Where Temple's bound loses for ¹Σ⁺ and ³Σ⁺ in BeH₆⁸⁺ (line, R = 1.5 bohr)

Two electrons move in the continuum around fixed nuclei: H(1), Be, H(2), H(3), H(4), H(5) and H(6) lie on a line in that order, with spacing R, where R = 1.5. In atomic units Ĥ = h₁ + h₂ + 1/r₁₂, with h = −∇²/2 − 1/r_H(1) − 4/r_Be − 1/r_H(2) − 1/r_H(3) − 1/r_H(4) − 1/r_H(5) − 1/r_H(6). Energies omit the nuclear repulsion, 4·1/1.5 + 2·4/1.5 + 4·1/3 + 4/3 + 3·1/4.5 + 4/4.5 + 2·1/6 + 4/6 + 1/7.5 + 4/7.5 + 1/9 = 14. The point group is C∞v, of whose rotations about the z axis only multiples of 45° are used to sort the states. In each of the sectors ¹Σ⁺ (totally symmetric) and ³Σ⁺, the levels are E₀ ≤ E₁ ≤ …, with each multiplet counted once. How is a trial function's residual spread over kinetic energy, and what does weighting it gain?

Bounds are rounded outwards (lower ones and ρ down, upper ones up), and gaps and percentages come from the printed numbers. Gaps, w and w·m are rounded up, and shares of ‖r‖² down.

Certified lower bounds on the levels of h include −10.199 (1σ), −4.701 (2σ), −4.173 (3σ) and −3.754 (4σ). Their sums bound the levels of Ĥ, as the repulsion is positive. Bazley's projection, 1/r₁₂ ≥ (Q r₁₂ Q)⁻¹ with Q spanned by the pairs of 20 orbitals, restores part of it:

sector | some low configurations without repulsion | Bazley's E₀ ≥ | Bazley's E₁ ≥
¹Σ⁺ | (1σ)² −20.398, 1σ 2σ −14.900, 1σ 3σ −14.372 | −18.274 | −14.130
³Σ⁺ | 1σ 2σ −14.900, 1σ 3σ −14.372, 1σ 4σ −13.953 | −14.178 | −13.625

For a normalized ψ of K symmetrized correlated Gaussians, λ = ⟨Ĥ⟩ is an upper bound and r = (Ĥ − λ)ψ is the residual. If λ < ρ ≤ E₁, then (Ĥ − E₀)(Ĥ − ρ) ≥ 0, which gives Temple's E₀ ≥ λ − ‖r‖²/(ρ − λ). Even with half its kinetic energy, h is certified to stay above −24. So with T the electrons' kinetic energy and any s > 0, Ĥ + c ≥ (T + s)/2 for c = 48 + s/2. Dividing the product by Ĥ + c discounts the residual's short wavelengths, and gives the weighted bound E₀ ≥ λ − μ(ρ + c)/(ρ − λ) for a certified μ ≥ 2⟨r|(T + s)⁻¹|r⟩. Both norms are rounded up far enough to cover the rounding of λ.

Both norms come from m(t) = ⟨r|exp(−tT)|r⟩, in which kinetic energies above about 1/t are damped: ‖r‖² = m(0), and μ must be at least 2∫exp(−st)m(t)dt over t > 0. That integrand is convex, so trapezoids overestimate it, and any μ ≥ Σ w·m will do. The weight w is exp(−st) times the lengths of the intervals beside t, with 2/s for the unbounded one. Each sector's first table has m for several bases, and that sum for the largest, all rounded up. Its second compares some smaller bases' gaps with their error, estimated by the height δ of their λ above the best one.

¹Σ⁺ has ρ = −14.13, s = 10 and c = 53:

t | m, K = 8 | m, K = 32 | m, K = 128 | w | w·m
0 | 39.4 | 8.06 | 1.38 | 2.00×10⁻⁷ | 2.76×10⁻⁷
2×10⁻⁷ | not computed | not computed | 0.173 | 1.00×10⁻⁶ | 1.73×10⁻⁷
1×10⁻⁶ | not computed | not computed | 0.0337 | 4.80×10⁻⁶ | 1.62×10⁻⁷
5×10⁻⁶ | not computed | 1.64 | 0.00804 | 1.90×10⁻⁵ | 1.53×10⁻⁷
2×10⁻⁵ | not computed | 0.610 | 0.00289 | 9.50×10⁻⁵ | 2.75×10⁻⁷
0.0001 | 9.24 | 0.168 | 0.000850 | 0.000480 | 4.08×10⁻⁷
0.0005 | 2.10 | 0.0379 | 0.000205 | 0.00190 | 3.90×10⁻⁷
0.002 | 0.630 | 0.0118 | 5.94×10⁻⁵ | 0.00932 | 5.54×10⁻⁷
0.01 | 0.120 | 0.00309 | 1.19×10⁻⁵ | 0.0435 | 5.18×10⁻⁷
0.05 | 0.0272 | 0.000582 | 1.51×10⁻⁶ | 0.116 | 1.76×10⁻⁷
0.2 | 0.00575 | 9.86×10⁻⁵ | 1.56×10⁻⁷ | 0.0474 | 7.40×10⁻⁹

The sum is at most 3.10×10⁻⁶. With μ = 3.10×10⁻⁶ and λ = −18.0376644 the gap is 3.10×10⁻⁶·38.87/3.9076644 ≤ 0.0000309, against Temple's 1.38/3.9076644 ≤ 0.354. So E₀ ∈ [−18.0376953, −18.0376644].

K | λ | δ | ‖r‖² | μ | Temple gap/δ | weighted gap/δ
2 | −17.697 | 0.341 | 119 | 0.711 | 98 | 23
4 | −17.957 | 0.0807 | 74.9 | 0.177 | 243 | 22
8 | −18.025 | 0.0127 | 39.4 | 0.0270 | 796 | 21
16 | −18.0355 | 0.00216 | 18.7 | 0.00462 | 2217 | 21
32 | −18.03741 | 0.000254 | 8.06 | 0.000599 | 8121 | 23

³Σ⁺ has ρ = −13.625, s = 10 and c = 53:

t | m, K = 16 | m, K = 64 | m, K = 256 | w | w·m
0 | 24.5 | 6.23 | 1.12 | 1.00×10⁻⁶ | 1.12×10⁻⁶
1×10⁻⁶ | not computed | not computed | 0.0756 | 5.00×10⁻⁶ | 3.78×10⁻⁷
5×10⁻⁶ | not computed | not computed | 0.0231 | 1.90×10⁻⁵ | 4.39×10⁻⁷
2×10⁻⁵ | not computed | 0.782 | 0.00864 | 9.50×10⁻⁵ | 8.21×10⁻⁷
0.0001 | 6.49 | 0.289 | 0.00285 | 0.000480 | 1.37×10⁻⁶
0.0005 | 2.13 | 0.0944 | 0.000938 | 0.00190 | 1.79×10⁻⁶
0.002 | 0.891 | 0.0332 | 0.000339 | 0.00932 | 3.16×10⁻⁶
0.01 | 0.228 | 0.00785 | 8.77×10⁻⁵ | 0.0435 | 3.82×10⁻⁶
0.05 | 0.0442 | 0.00136 | 1.49×10⁻⁵ | 0.116 | 1.73×10⁻⁶
0.2 | 0.00784 | 0.000207 | 1.84×10⁻⁶ | 0.0474 | 8.73×10⁻⁸

The sum is at most 1.48×10⁻⁵. With μ = 1.48×10⁻⁵ and λ = −14.15205 the gap is 1.48×10⁻⁵·39.375/0.52705 ≤ 0.00111, against Temple's 1.12/0.52705 ≤ 2.13. So E₀ ∈ [−14.15316, −14.15205].

K | λ | δ | ‖r‖² | μ | Temple gap/δ | weighted gap/δ
2 | −13.770 | 0.382 | 75.9 | 0.561 | 1370 | 399
4 | −13.985 | 0.167 | 53.5 | 0.169 | 890 | 111
8 | −14.080 | 0.0721 | 38.0 | 0.0895 | 1158 | 107
16 | −14.129 | 0.0231 | 24.5 | 0.0334 | 2104 | 113

At most 2.72 m(t) of ‖r‖² can lie at kinetic energies T < 1/t, so the rest lies higher. That share is shown for the largest basis, using a lower bound on its ‖r‖². The table also gives the factors by which the error and the two norms fall as K grows, and the enclosure's width relative to the ionization energy (the ion's ground energy, from a separate trial function, less this level's upper bound: −10.190 + 18.037 = 7.847 for ¹Σ⁺, −10.190 + 14.152 = 3.962 for ³Σ⁺).

sector | share of ‖r‖² | K | δ falls by | μ by | ‖r‖² by | width | seconds for the largest basis
¹Σ⁺ | 1 − 2.72·0.0337/1.37 ≥ 93% at T > 1000000 | 8 → 32 | 50 | 45 | 4.9 | 0.00039% | 31
³Σ⁺ | 1 − 2.72·0.0756/1.11 ≥ 81% at T > 1000000 | 4 → 16 | 7.2 | 5.1 | 2.2 | 0.028% | 88